Moment hierarchy for the spin-1/2 anisotropic XY model on the triakis triangular lattice with centred triangles, J = (1, 1, 1, 1), η = 0.25

Spins 1/2 with Pauli matrices X, Y, Z sit on the infinite triakis triangular lattice with centred triangles. Its 2D cell has nine sites (A, B1, B2, C1 to C6), and A(1,0) is A shifted by (1,0) cells. Each cell's 27 bonds form four symmetry classes:
class 1, J₁ = 1: A–A(1,0), A–A(0,1), A–A(1,−1) (making a connected net)
class 2, J₂ = 1: A–B1, A–B1(−1,0), A–B1(0,−1), A–B2, A–B2(0,−1), A–B2(1,−1) (making a connected net)
class 3, J₃ = 1: A–C1, A–C1(1,−1), A–C2, A–C2(0,−1), A–C3, A–C3(0,−1), A–C4(−1,0), A–C4(0,−1), A–C5, A–C5(−1,0), A–C6, A–C6(1,0) (spokes, making a connected net)
class 4, J₄ = 1: B1–C2, B1–C4, B1–C5, B2–C1, B2–C3, B2–C6(0,1) (spokes, making three-arm stars)
H = Σ J (XᵢXⱼ + η YᵢYⱼ) counts each bond once, with η = 0.25. Bound the ground-state energy per site, e.

Bounds and proved ranges are rounded outwards (lower ends down, upper ends up), and a tiny safety margin can shift even round values. Gaps and percentages come from the printed numbers.

Let x₁, x₂, x₃, x₄ be the means of ⟨XX⟩ over each class and y₁, y₂, y₃, y₄ those of ⟨YY⟩ over each class. Then e = (1/3)x₁ + (2/3)x₂ + (4/3)x₃ + (2/3)x₄ + (1/12)y₁ + (1/6)y₂ + (1/3)y₃ + (1/6)y₄. One bond splits into blocks with ZZ = −1 and 1, with levels −1.25, 1.25, −0.75, 0.75. Term by term, e ≥ −3 × 1.25 = −3.7500.

Any state bounds e from above. These repeat a unit along the given cell vectors, perhaps with commuting or disjoint gates on top, so that interval arithmetic can evaluate them on the infinite lattice.
optimized unit | repeated by | e ≤
nine unentangled spins | (1,0) (0,1) | −1.0217
nine spins with 27 commuting gates exp(−iθSᶻSᶻ), one a bond, in local axes | (1,0) (0,1) | −1.0454
one 16-site, two 4-site and one 3-site cluster | (1,1) (1,−2) | −1.0347
one 16-site, two 4-site and one 3-site cluster joined by three 4-site gates | (1,1) (1,−2) | −1.0385

The matrix ⟨P†Q⟩ over any list of operators is positive semidefinite in every state. A ground state averaged over symmetries keeps its energy, so entries can be equated under translations and 12 point operations, and many vanish or coincide by spin symmetries and time reversal. Optimizing over the remaining entries, or moments, is a semidefinite program, whose dual certificate is verified in interval arithmetic. Lists are centred on A, B1 and C1, with 1 included, and reach is the sum of an operator's sites' distances from the centre, in bonds. For example, with A, A(1,0), B1, C1 as sites 0 to 3, the matrix's real part includes
P \ Q | X₀ | X₁ | X₂ | iZ₀Y₂ | iZ₀Y₃
X₀ | 1 | x₁ | x₂ | y₂ | y₃
X₁ | x₁ | 1 | x₂ | 0 | 0
X₂ | x₂ | x₂ | 1 | −⟨Z₀Z₂⟩ | 0
iZ₀Y₂ | y₂ | 0 | −⟨Z₀Z₂⟩ | 1 | ⟨Y₂Y₃⟩
iZ₀Y₃ | y₃ | 0 | 0 | ⟨Y₂Y₃⟩ | 1

rung | operators added (how many at each centre) | moments | e ≥ | relative gap to −1.0454 | seconds
1 | X, Y, Z to reach 1 (75+21+12); H's own bond strings to reach 1 (48+12+6) | 90 | −1.2542 | 20% | <0.1
2 | X, Y, Z to reach 2 (309+165+126); H's own bond strings to reach 2 (132+30+12) | 963 | −1.1742 | 12% | 1
3 | other Pauli strings on bonds to reach 1 (168+42+21) | 1129 | −1.1380 | 8.9% | 2
4 | X, Y, Z to reach 3 (705+480+414); other Pauli strings on bonds to reach 2 (462+105+42) | 3660 | −1.1286 | 8.0% | 29

Starting from rung 3's −1.1380, each group of operators is either dropped or extended by one shell, and the extensions' gains were used to choose rung 4:
operators | e ≥ if dropped | next reach (how many) | moments | e ≥ if extended
X, Y, Z | −1.1557 | 3 (705+480+414) | 1762 | −1.1353
H's own bond strings | −1.2010 | 3 (348+144+102) | 3117 | −1.1378
other Pauli strings on bonds | −1.1742 | 2 (462+105+42) | 3027 | −1.1296
Dropping H's own bond strings costs most, 0.063 or 68% of that rung's gap. Of the extensions that were run, that of other Pauli strings on bonds gains most, 0.0084 or 9.1% of that rung's gap.

Rung 4 raises the −3.7500 found by hand to −1.1286, with a separate certificate that isn't printed. So −1.1286 ≤ e ≤ −1.0454, which is 0.0237 to 0.1069 below the unentangled state's −1.0217. Minimizing and maximizing a mean under rung 3 and e ≤ −1.0454 bounds it too.
symmetry-averaged mean | rung 4, uncertified | best trial state | proved range
x₁ | 0.029 | 0.806 | −0.334 to 0.959
x₂ | 0.204 | 0.851 | −0.840 to 0.946
x₃ | −0.509 | −0.881 | not run
x₄ | −0.685 | −0.947 | not run
y₁ | −0.044 | −0.013 | not run
y₂ | −0.050 | −0.015 | not run
y₃ | −0.195 | −0.123 | not run
y₄ | −0.371 | −0.181 | −0.684 to 0.402
XX on A–C4 (2 steps) | −0.168 | not run | −0.971 to 0.953
XX on A–C1(1,0) (2 steps) | −0.157 | not run | −0.972 to 0.985
XX on A–C4(1,0) (3 steps) | −0.390 | not run | −0.981 to 0.746
XX on A–C1(2,0) (3 steps) | −0.392 | not run | not run

At other values of η, rung 3 and a state with commuting gates, its repeating unit and angles chosen afresh for each row, give these bounds, beside some of the rung's uncertified means:
η | e ≥ | e ≤ | relative gap | y₁ | y₂ | y₃ | y₄ | XX on A–C4
−0.35 | −1.3675 | −1.2756 | 7.2% | 0.57 | 0.57 | 0.56 | 0.65 | −0.11
−0.15 | −1.1201 | −1.0444 | 7.2% | 0.25 | 0.28 | 0.28 | 0.41 | −0.19
0.05 | −1.0263 | −1.0029 | 2.3% | −0.02 | −0.04 | −0.19 | −0.38 | −0.17
0.45 | −1.2566 | −1.1180 | 12% | −0.07 | −0.05 | −0.21 | −0.40 | −0.10
0.65 | −1.3818 | −1.2086 | 14% | −0.07 | −0.04 | −0.23 | −0.43 | −0.07
1.05 | −1.6762 | −1.4362 | 17% | −0.001 | 0.04 | −0.38 | −0.54 | 0.02